Seven strictly correlated electrons in a Gaussian cloud

In continuous three-dimensional space, seven electrons have a density ρ ∝ exp(−r²). Pairs at distance d repel with w = exp(−d/5)/d. V is the least mean repulsion of any plan, a joint distribution of the 7 positions with density ρ.

Bounds on V are rounded outwards (lower ones down, upper ones up), and percentages come from the printed numbers unless stated otherwise.

A first bound uses only ∫r²ρ = 7·1.5 = 10.5. As Σ_{i<j} d² = 7Σ|r_i|² − |Σr_i|², the mean d² of the 21 pairs is at most (1/3)·10.5 = 3.5, and since w is falling and convex in d², V is at least 21 times w at that d²: V ≥ 7.72.

Upper bounds. The mean number N(r) within r is 1, 2, … at r = 0.620, 0.825, 1.00, 1.18, 1.38, 1.65. Cut ρ into 1400 thin shells of equal weight, deal them into 200 equally likely configurations, optimize each one's angles and rotate it at random. Placing electrons at N(r) = t, 1 + t, 2 + t, … for 0 < t < 1 gives V ≤ 9.4300, the zigzag t, 2 − t, 2 + t, 4 − t, 4 + t, … gives 9.3717, and annealing the deal gives 9.3609 (5 s).

Lower bounds. Suppose w ≥ g = u(r) + u(r′) + Σ_{l≤L} K_l(r, r′) P_l(cos θ) at all radii and mutual angles θ, where each kernel K_l is positive semidefinite. Summed over all pairs and self-pairs, its term is a sum of squared multipole moments, which average at least those of ρ (zero for l > 0). So V ≥ 6∫ρu + ½∬ρρK₀ − ½Σ∫ρK_l(r, r). A semidefinite program finds g in 18 radial splines, and interval arithmetic checks it everywhere, lowering it slightly where needed. Gaps to the best plan are relative to its repulsion:
L | unknowns | V ≥ | gap | time | g at r = r′ = 1.1
0 | 171 | 6.6875 | 29% | 5 s | 0.293
1 | 342 | 9.0896 | 2.9% | 9 s | 0.465 + 0.240 cos θ
2 | 513 | 9.3519 | 0.096% | 7 s | 0.516 + 0.312 cos θ + 0.089 P₂
3 | 684 | 9.3532 | 0.082% | 8 s | 0.521 + 0.321 cos θ + 0.099 P₂ + 0.006 P₃
4 | 855 | no gain | 0.082% | 10 s | 0.521 + 0.321 cos θ + 0.099 P₂ + 0.006 P₃
Terms of g under 0.0005 in size are left out.

So 9.3532 ≤ V ≤ 9.3609. What follows is uncertified. In the best plan, multipole fluctuations account for 2% of the unrounded gap (l = 0), 33% (l = 1), 4% (l = 2) and 9% (l = 3). The rest is any other l, w − g on the plan's pairs, and discretization.

The bound's derivative approximates the Kantorovich potential v = δV/δρ; a trap −v would balance the repulsion. The last three columns are averages over the best plan, for an electron at r and for the count within r:
r | N(r) | ρ | v − v(2.1) | outward force | distance to nearest neighbour | count's variance
0.34 | 0.19 | 1.1 | 2.74 | 1.2 | 1.1 | 0.16
0.51 | 0.60 | 0.97 | 2.50 | 1.6 | 1.1 | 0.24
0.68 | 1.26 | 0.79 | 2.20 | 1.9 | 1.1 | 0.19
0.8 | 1.86 | 0.66 | 1.97 | 2.0 | 1.1 | 0.34
0.92 | 2.53 | 0.54 | 1.73 | 1.9 | 1.2 | 0.86
1 | 2.99 | 0.46 | 1.58 | 1.9 | 1.2 | 0.93
1.1 | 3.57 | 0.37 | 1.39 | 1.8 | 1.2 | 0.50
1.3 | 4.64 | 0.23 | 1.04 | 1.7 | 1.3 | 0.72
1.4 | 5.11 | 0.18 | 0.875 | 1.6 | 1.4 | 0.87
1.6 | 5.86 | 0.097 | 0.580 | 1.4 | 1.5 | 0.33
1.8 | 6.37 | 0.049 | 0.323 | 1.2 | 1.6 | 0.23
2.1 | 6.78 | 0.015 | 0 | 0.97 | 1.7 | 0.17

How closely the rounded series for g follow w at r = r′ = 1.1 (rounded and not yet lowered, they can slightly exceed it):
θ | w | L = 1 | L = 2 | L = 4
15° | 3.288 | 0.697 | 0.897 | 0.925
30° | 1.567 | 0.673 | 0.842 | 0.863
45° | 1.004 | 0.635 | 0.759 | 0.772
60° | 0.730 | 0.585 | 0.661 | 0.667
75° | 0.571 | 0.527 | 0.561 | 0.562
90° | 0.471 | 0.465 | 0.472 | 0.472
105° | 0.404 | 0.403 | 0.400 | 0.400
120° | 0.359 | 0.345 | 0.349 | 0.351
150° | 0.308 | 0.257 | 0.301 | 0.303
180° | 0.293 | 0.225 | 0.293 | 0.293

Each program's dual is a relaxed pair distribution. In any plan 7 + 2⟨Σ_{i<j} P_l(cos θ)⟩ is a mean square, but these distributions need to keep it nonnegative only for l ≤ L:
l | L = 1 | L = 2 | L = 4 | plan
1 | 0.2 | 0.3 | 0.4 | 0.5
2 | −10 | 0.6 | 0.6 | 0.5
3 | 14 | −1.2 | 0.5 | 1.2
4 | 16 | 24 | 22 | 21
5 | −1.0 | −0.3 | 0.2 | 2.2
6 | 3 | 10 | 10 | 8

Some of the plan's configurations, as radii and angles from the outermost, with their repulsion before rounding:
1.7 at 0°, 1.4 at 98°, 1.2 at 92°, 1.2 at 92°, 1.0 at 87°, 0.88 at 177°, 0.27 at 31°: repulsion 9.53
1.8 at 0°, 1.4 at 103°, 1.4 at 100°, 1.0 at 85°, 0.96 at 83°, 0.78 at 174°, 0.40 at 41°: repulsion 9.42
2.0 at 0°, 1.4 at 106°, 1.4 at 105°, 0.96 at 82°, 0.95 at 81°, 0.71 at 171°, 0.48 at 44°: repulsion 9.36
2.3 at 0°, 1.4 at 109°, 1.3 at 104°, 1.0 at 83°, 0.97 at 79°, 0.64 at 170°, 0.54 at 35°: repulsion 9.23
1.8 at 0°, 1.6 at 113°, 1.6 at 109°, 0.86 at 77°, 0.80 at 74°, 0.72 at 168°, 0.60 at 64°: repulsion 9.30